Cutting a 16-site piece of the square lattice into fragments: lower bounds in the extended Hubbard model

The sites, with one orbital each, lie on a square grid:

 1   2   3   4
 5       6   7   8
 9  10  11      12
    13  14  15  16

The 19 nearest-neighbour bonds are 1–2–3–4, 6–7–8, 9–10–11, 13–14–15–16, 1–5, 3–6, 4–7, 5–9, 6–11, 8–12, 10–13, 11–14 and 12–16. The Hamiltonian is H = −t Σ hᵢⱼ + U Σ nᵢ↑nᵢ↓ + V Σ (nᵢ − 1)(nⱼ − 1), where hᵢⱼ = Σσ (c†ᵢσ cⱼσ + h.c.) hops along a bond. Here t = 1, U = 8 and V = 3 on the bonds, so energies are in units of t.

We bound E₀, the lowest energy of this finite lattice model with 14 electrons, using interacting pieces of at most six sites.

Bounds are rounded outwards (lower ones down, upper ones up, after a tiny safety margin that can shift even round values). Gaps and percentages come from the printed numbers.

From above, the best determinant found, with Sᶻ = 1, gives −10.139 and a matrix-product state of bond dimension 200 gives E₀ ≤ −11.966, with a hopping energy of −16.0. For a lower bound, put xᵢ = nᵢ − 1 and qᵢ = xᵢ²/2. Since Σxᵢ = −2, the on-site terms equal 8Σqᵢ − 8, and any multiple μ(Σxᵢ + 2) can be subtracted. If H is cut into pieces, E₀ is at least the sum of their lowest eigenvalues, each taken over all electron numbers N and spins S (Anderson's bound).

Start with the bonds. Each term is shared equally among those of the 19 pieces that contain it. Here μ = −5.4, which leaves a constant of 2.8. Like pieces share a row.

piece | how many | N, S | energy ≥
−h₁₂ + 4(q₁ + q₂) + 2.7(x₁ + x₂) + 3x₁x₂ | 6 | 1, 1/2 | −1.701
−h₂₃ + 4q₂ + (8/3)q₃ + 2.7x₂ + 1.8x₃ + 3x₂x₃ | 8 | 2, 0 | −2.007
−h₃₆ + (8/3)(q₃ + q₆) + 1.8(x₃ + x₆) + 3x₃x₆ | 5 | 2, 0 | −2.174

So E₀ ≥ 2.8 − 6×1.701 − 8×2.007 − 5×2.174 = −34.332. The pieces' ground states disagree: ⟨q₂⟩ is 0.250 in {1, 2} but 0.268 in {2, 3} (the symmetry-averaged trial state has 0.164). Moving a little of a term to the piece where it contributes the higher energy raises the sum.

The next table tunes the shares, then adds a free-electron piece that spans the whole graph (its minimum is −Σ|one-electron levels|), and then lets overlapping pieces trade terms Sᵢ·Sⱼ, xᵢxⱼ and longer hops that cancel in the sum. Each entry has its own tuned μ. A piece that lies inside a larger one is dropped. A linking piece is a bond that those rings miss, with its neighbours if that makes at most six.

pieces | how many | sites in each | equal | tuned | free piece | trades | gap/hopping energy | seconds
bonds | 19 | 2 | −33.92 | −33.09 | −21.62 | −21.62 | 60% | 0.6
stars (a site and its neighbours) | 16 | 3–4 | −22.42 | −17.18 | −17.15 | −16.67 | 29% | 1.3
connected triples | 28 | 3 | −24.21 | −20.46 | −18.66 | −17.93 | 37% | 1.2
squares with linking pieces | 13 | 4–6 | −20.90 | −15.30 | −15.30 | −15.04 | 19% | 7.2
connected sets of four | 42 | 4 | −22.99 | −16.06 | −16.06 | −15.61 | 23% | 6.3
bonds with all their neighbours | 15 | 4–6 | −19.43 | −14.77 | −14.77 | −14.47 | 16% | 19

For the bonds with all their neighbours, the three steps remove 62%, 0% and 4% of the equal shares' gap.

Here is a whole certificate on the bonds with all their neighbours, with the shares from the column “tuned” rounded. Here μ = −2.68, which leaves a constant of −2.64. Copies are images under the symmetries of H. A piece's slack is its mean in the symmetry-averaged trial state less its bound.

piece | copies | N, S | energy ≥ | slack
−0.46h₁₂ − 0.76h₂₃ − 0.31h₃₄ − 0.25h₃₆ + 1.31q₁ + 5.1q₂ + 4.16q₃ + 1.42q₄ + 0.64q₆ + 0.58x₁ + 1.5x₂ + 1.24x₃ + 0.47x₄ + 0.17x₆ + 1.09x₁x₂ + 2.24x₂x₃ + 1.36x₃x₄ + x₃x₆ | 4 | 3, 1/2 | −1.167 | 0.309
−0.01h₁₂ + 0.06(q₁ + q₂) + 0.02(q₃ + q₅) + 0.02(x₁ + x₂) + 0.01(x₃ + x₅) + 0.02(x₁x₂ + x₁x₅) + 0.03x₂x₃ | 4 | 3, 1/2 | −0.012 | 0.011
−0.53(h₁₂ + h₅₉) − h₁₅ + 6.61(q₁ + q₅) + 1.79(q₂ + q₉) + 2.07(x₁ + x₅) + 0.77(x₂ + x₉) + 1.89(x₁x₂ + x₅x₉) + 2.96x₁x₅ | 2 | 3, 1/2 | −1.423 | 0.265
−0.24h₂₃ − 0.39h₃₄ − 0.47h₃₆ − 0.3h₄₇ − 0.28h₆₇ − 0.25h₆,₁₁ + 1.05q₂ + 2.84q₃ + 2.58q₄ + 2.73q₆ + 0.98q₇ + 0.62q₁₁ + 0.39x₂ + 1.06x₃ + 0.87x₄ + 0.85x₆ + 0.37x₇ + 0.32x₁₁ + 0.73x₂x₃ + 1.29x₃x₄ + 1.22x₃x₆ + 0.35x₄x₇ + 0.78x₆x₇ + 0.75x₆x₁₁ | 4 | 6, 0 | −1.157 | 0.261
0.02(q₆ + q₁₁) | 1 | 2, 0 or 2, 1 | −0.001 | 0.010

So E₀ ≥ −2.64 − 4×1.167 − 4×0.012 − 2×1.423 − 4×1.157 − 0.001 = −14.831. The slacks of all copies add up to 2.864, which is this certificate's gap up to rounding, and 43% of that lies in the piece on {1, 2, 3, 4, 6} and its images. The best entry in the table of all the cuts gives −14.47 ≤ E₀ ≤ −11.966.